Extended Bose–Hubbard model on the triangular superlattice at filling 1/2

Each site of the infinite triangular superlattice (a triangular lattice with A on one of its three sublattices and B on the others) holds any number of bosons, n = b†b. An A site (1/3 of all) has 6 AB bonds, and a B site has 3 AB bonds and 3 BB bonds.
H = −Σ_AB K_ij − ¼ Σ_BB K_ij + (3/2) Σ_AB n_i n_j + (3/8) Σ_BB n_i n_j + Σ u_i, with K_ij = b_i†b_j + h.c. and u = 6n(n − 1), to which B sites add −8n.
Bound e, the lowest energy per site at mean density ⟨n⟩ = 1/2.

Bounds and percentage ranges are rounded outwards (lower ends down, upper ends up). Gaps and other percentages come from the printed numbers.

Anderson's bound writes H as a sum of overlapping cluster Hamiltonians h, each at least its lowest level. A chemical potential handles the density: replacing u by v = u + 10.2n shifts e by 5.1. Each h conserves N = Σ n, so small N can be diagonalized (levels at or near the minimum are rounded down, to certified floors). For the tail of large N, h is bounded by a sum of one-site floors, since ±K_ij ≤ n_i + n_j, and n_i n_j ≥ 0.
An AB bond, from A to B, has h = −K₁₂ + (3/2)n₁n₂ + (1/6)v₁ + (4/15)v₂. On |0, 2⟩, |1, 1⟩, |2, 0⟩ it is [328/75, −√2, 0; −√2, 284/75, −√2; 0, −√2, 5.4]. For N = 0…2 the lowest levels are 0, −0.0012, 2.225. For whole n the floor is n² − 0.3n ≥ 0.7n on A and 1.6n² − (151/75)n ≥ 0.7n − 167/150 on B, so h ≥ 0.7N − 167/150, which is at least 0.2866 from N = 2 on.
A BB bond has h = −¼K₁₂ + (3/8)n₁n₂ + (1/15)(v₁ + v₂). On |1, 1⟩, |2, 0⟩ (symmetrized) it is [401/600, −1/2; −1/2, 82/75]. For N = 0…2 the lowest levels are 0, −0.1034, 0.338. For whole n the floor is 0.4n² − (151/300)n ≥ 0.7n − 121/150 on each end, so h ≥ 0.7N − 121/75, which is at least 0.4866 from N = 3 on.
So e ≥ −5.1 + 2 × (−0.0012) − 0.1034 ≥ −5.206.

For the star of bonds around an A site, let h be 0.97u + 5.32n at the centre, plus the mean of 1.06u + 7.12n − 5.34K + 9n n_centre over its 6 AB neighbours. For N = 0…8 the lowest levels are 0, −0.981, −1.546, −1.867, −2.012, −2.0134, −1.88, −0.612, 0.969, and none is below 2.780 from there to N = 11. For whole n the floor is 5.82n² − 5.84n ≥ 1.05n − 1.07 on the centre and 1.06n² − (653/300)n ≥ 1.05n − 166/75 on each of 6 tips, so h ≥ 1.05N − 14.35, which is at least −1.75 from N = 12 on.
For the star of bonds around a B site, let h be 0.29u + 1.72n at the centre, plus the mean of 0.015u + 0.405n − 0.33K over its 3 AB neighbours, plus the mean of 0.18u + 0.85n − 0.375K + 0.5625n n_centre over its 3 BB neighbours. For N = 0…7 the lowest levels are 0, −0.73, −0.866, −0.9474, −0.9482, −0.889, −0.801, −0.689, and none is below −0.555 from there to N = 15. For whole n the floor is 1.74n² − 3.045n ≥ 0.21n − 1.515 on the centre, 0.03n² − 0.005n ≥ 0.21n − 0.38 on each of 3 tips and 0.36n² − (409/600)n ≥ 0.21n − 319/600 on each of 3 tips, so h ≥ 0.21N − 4.25, which is at least −0.89 from N = 16 on.
The stars add up to H with u replaced by u + 6.13n, so e ≥ −3.065 + 1/3 × (−2.0134) + 2/3 × (−0.9482) ≥ −4.369.

Trial states bound e from above. The best Gutzwiller product of one-site states that was found has probabilities P(0), P(1), … ≈ 0.926, 0.073, 0.001, <0.001, … with |⟨b⟩| = 0.27 on A, and 0.303, 0.682, 0.015, <0.001, … with |⟨b⟩| = 0.60 on B. From its unrounded amplitudes, on-site energy −3.672, neighbours' interaction 0.352 and hopping −0.835 give e ≤ −4.155. Products of clusters of 2 sites, holding 1/6 of the AB bonds and 1/6 of the BB bonds, give −4.171. Those of 3 sites, holding 1/3 of the AB bonds and 1/3 of the BB bonds, give −4.189. Those of 4 sites, holding 5/12 of the AB bonds and 5/12 of the BB bonds, give −4.199.

In the table, a cluster's bonds first have equal weights within a class, each with its share of its ends. Then each u, n, K_ij and n_i n_j gets its own weight. The chemical potential is optimized for every entry. Sectors up to the listed N are certified one by one, on symmetric states, which hold the lowest level by Perron–Frobenius. A star's rim is the bonds among its tips. Gaps from the reweighted bounds to −4.199 are relative to T = 0.877, the size of the hopping energy in the cluster product.
clusters | sites | N ≤ | states in the largest sector | e ≥ (equal) | e ≥ (reweighted) | gap | seconds
bonds | 2, 2 | 24 | 25 | −5.206 | −5.036 | 95% | 0.3
triangles | 3 | 5 | 12 | −4.612 | −4.612 | 47% | 0.06
two triangles on one bond | 4, 4 | 8 | 95 | −4.599 | −4.523 | 37% | 0.8
stars | 7, 7 | 15 | 3517 | −4.485 | −4.368 | 19% | 4
stars with their rims | 7, 7 | 10 | 1506 | −4.430 | −4.353 | 18% | 0.9

Once averaged over the lattice's symmetries, a state has the same ⟨n⟩, ⟨u⟩ and ⟨K⟩ throughout each class, and reweighting exploits that. The optimum of the equally weighted stars with their rims has these uncertified averages:
part | averages | its best share of the class's u or K
α: 1 A site of degree 6 | ⟨n⟩ = 0.12, ⟨u⟩ = 0.04 | 0.99
β: 6 B sites of degree 3 | ⟨n⟩ = 0.65, ⟨u⟩ = −4.99 | 1.00
6 AB bonds α–β | ⟨K⟩ = 0.46 | 1.00
6 BB bonds β–β | ⟨K⟩ = 0.92 | 0.99
γ: 1 B site of degree 6 | ⟨n⟩ = 0.69, ⟨u⟩ = −5.38 | <0.01
δ: 3 A sites of degree 3 | ⟨n⟩ = 0.11, ⟨u⟩ = 0.03 | 0.01
ε: 3 B sites of degree 3 | ⟨n⟩ = 0.76, ⟨u⟩ = −5.93 | <0.01
3 AB bonds γ–δ | ⟨K⟩ = 0.45 | <0.01
3 BB bonds γ–ε | ⟨K⟩ = 0.76 | 0.01
6 AB bonds δ–ε | ⟨K⟩ = 0.47 | <0.01
After reweighting, and leaving out any cluster whose bonds get almost no weight, ⟨u⟩ = 0.04 on A sites, ⟨u⟩ = −5.37 on B sites, ⟨K⟩ = 0.45 on AB bonds and ⟨K⟩ = 0.87 on BB bonds. Leaving the weights of n, of u or of the bonds unoptimized gives −4.390, −4.383 or −4.414. With all weights free, also making equivalent sites agree on every P(n) up to n = 4 adds nothing visible. Thus −4.353 ≤ e ≤ −4.199, and the Gutzwiller bound is too high by 5.0% to 23% of T.

With the hopping scaled by s, using reweighted stars with their rims:
s | e ≥ | Gutzwiller e ≤ | its largest |⟨b⟩|
1/4 | −3.859 | −3.825 | 0.50
1/2 | −3.954 | −3.886 | 0.48
3/4 | −4.114 | −3.988 | 0.53
5/4 | −4.677 | −4.410 | 0.66
3/2 | −5.067 | −4.747 | 0.69
2 | −5.955 (limited by the tail) | −5.580 | 0.72
As e is concave in s, the true hopping energy at s = 1 is at least (−5.067 + 4.199)/0.5 = −1.736 and at most (−4.199 + 3.954)/0.5 = −0.49.